An interlayer exciton in a magnetic field

The carriers' planes are d = 1 apart, so v = 1/√(r² + 1). In excitonic units the relative motion in the continuum plane has H = −½∇² + V, with V = −v + 0.0078125r² for equal masses and zero pseudomomentum in a field B = 0.25. Enclose E, the second level with angular momentum m = 0.

Bounds are rounded outwards (lower ones down, upper ones up), and coefficients so as to lower each tangent and raise the parabola. Gaps and percentages come from the printed numbers.

Near 0, v ≈ 1 − 0.5r², and far out v ≈ 1/r − 0.5/r³. Since V ≥ −1/r, the Coulomb level with one node, n = 3/2, gives E ≥ −1²/(2·1.5²) = −2/9. V is convex in 1/r, so it lies above its tangent at r = 2.3, 0.0605 − 0.9614/r. Hence E ≥ 0.0605 − 0.9614²/(2·1.5²) ≥ −0.1449. V is concave in r², so it lies below the parabola −0.3339 + 0.01363r² that touches at r = 4.3. Its frequency is ω = √0.02726, so E ≤ −0.3339 + 3ω ≤ 0.1615.

Some values, each from the unrounded v:
r | r·v | V | tangent | parabola
0.1 | 0.0995 | −0.995 | −9.55 | −0.334
0.4 | 0.371 | −0.927 | −2.34 | −0.332
1 | 0.707 | −0.699 | −0.901 | −0.320
2 | 0.894 | −0.416 | −0.420 | −0.279
3 | 0.949 | −0.246 | −0.260 | −0.211
4 | 0.970 | −0.118 | −0.180 | −0.116
6 | 0.986 | 0.117 | −0.0997 | 0.157
10 | 0.995 | 0.682 | −0.0356 | 1.03
20 | 0.999 | 3.08 | 0.0124 | 5.12

Temple's E ≥ ⟨H⟩ − variance/(ρ − ⟨H⟩) needs a floor ρ under all but two levels of m = 0. The tangent at r = 3.7, with n = 5/2, gives 0.303 − 1.692²/(2·2.5²) ≥ 0.0739. Counting nodes in a staircase below V gives ρ = 0.361.

Lehmann's and Ritz's bounds from (1 + αr)exp(−αr), with a geometric sequence of α chosen afresh in each row. The moments (uncertified) are Ritz's, and the variance is that of the mixture with the highest Temple bound. Gaps are relative to the last ⟨v⟩.
functions | first α | ratio | ⟨r⟩ | ⟨v⟩ | variance | lower | upper | gap/⟨v⟩ | seconds, given the α
2 | 0.63 | 1.3 | 4.55 | 0.284 | 0.020 | 0.022 | 0.097 | 0.24 | 0.03
3 | 0.88 | 1.2 | 3.91 | 0.317 | 0.0027 | 0.0580 | 0.0669 | 0.028 | 0.04
4 | 1 | 1.2 | 3.82 | 0.319 | 0.0015 | 0.0602 | 0.0643 | 0.013 | 0.05
6 | 0.4 | 1.2 | 3.81 | 0.319 | 6.7e-4 | 0.06255 | 0.06340 | 0.0027 | 0.05
9 | 0.7 | 1.2 | 3.81 | 0.318 | 1.1e-5 | 0.063108 | 0.063135 | 8.5e-5 | 0.08
13 | 0.6 | 1.2 | 3.81 | 0.318 | 4.2e-7 | 0.0631307 | 0.0631322 | 4.7e-6 | 0.1
18 | 0.5 | 1.2 | 3.81 | 0.318 | 7.5e-8 | 0.06313180 | 0.06313203 | 7.2e-7 | 0.3

So 0.06313180 ≤ E ≤ 0.06313203. Half of the variance comes from r < 7.4 with two functions, and from r < 13 with 18. Relative to ⟨v⟩, the earlier lower bounds fall short of the best upper one by 90% (Coulomb) and 65% (tangent).

Varying d:
d | tangent | parabola | lower | upper
0.35 | −0.1806 | 0.1559 | −0.01953 | −0.01949
0.7 | −0.1631 | 0.1582 | 0.03204 | 0.03205
1 | −0.1449 | 0.1615 | 0.06313 | 0.06314
1.4 | −0.1203 | 0.1668 | 0.09486 | 0.09488
2.8 | −0.0488 | 0.192 | 0.16485 | 0.16488